Onsager's bound for 32 line charges in a round harmonic trap

32 classical line charges (or point vortices) move in a plane: 20 of kind A (charge q = 1), 8 of kind B (charge q = 2) and 4 of kind C (charge q = 4). A pair at distance r has the energy −qq′ ln r, and the trap gives each particle qρ²/2, where ρ is its distance from the centre. Enclose the lowest energy E₀.

Bounds are rounded outwards (lower ones down, upper ones up). Gaps come from the printed bounds, and shares of the gap are rounded so that they add up.

Onsager's idea is to smear each charge over a disc of radius a. By Newton's theorem that can only lower the repulsions, and it adds the self-energy q²(1/8 − ½ ln a). The result is a charged fluid, whose energy is convex in its density, so it can't lie below the fluid's equilibrium.

The fluid. A layer that encloses the charge y balances at ρ² = y, and adds (y/2)(1 − ln y) per unit charge, whose integral is y²(3/8 − ¼ ln y). Here y runs from 0 to 52, so ρ runs from 0 to 7.2111 and the energy is −1657.041.

Smearing also raises a particle's trap energy by (1/4)qa². The two costs are least at a² = q, when the disc has the fluid's density, and then total q²(3/8 − ½ ln a). The table uses the unrounded a.
kind | a | cost each | cost in all
A | 1 | 0.375 | 7.500
B | 1.4142 | 0.80685 | 6.455
C | 2 | 0.45482 | 1.819
Subtracting 15.774 gives E₀ ≥ −1672.815.

The best of 300 numerical descents gives −1672.815 ≤ E₀ ≤ −1672.499. Its particles lie at these ρ:
kind | fluid | crystal | 2a | median distance to the nearest particle of any kind
A | 0.00–7.21 | 20 at 2.09–6.47 | 2.00 | 1.80
B | 0.00–7.21 | 4 at 4.09–4.24, 4 at 5.91–6.03 | 2.83 | 2.20
C | 0.00–7.21 | 1 at 1.10, 1 at 2.72, 2 at 5.44–5.46 | 4.00 | 2.72

Overlapping discs account for 11.8% of the gap (uncertified, from unrounded values): 17 AA pairs within 2.00, the closest at 1.65 (2.4%); 16 AB pairs within 2.41, the closest at 2.12 (2.4%); 15 AC pairs within 3.00, the closest at 2.70 (3.4%); 5 BB pairs within 2.83, the closest at 2.53 (1.0%); 7 BC pairs within 3.41, the closest at 3.04 (2.3%) and 1 CC pair within 4.00, the closest at 3.77 (0.3%). The rest is the smeared crystal's energy above the fluid's. Relative to Σq² = 116, the gap is 0.27%. Other shapes, each at its best size, do no better:
smearing | lower bound | gap
hollow rings | −1678.42 | 5.1%
Gaussian clouds | −1675.06 | 2.2%
discs of one radius, 1.494 | −1677.28 | 4.1%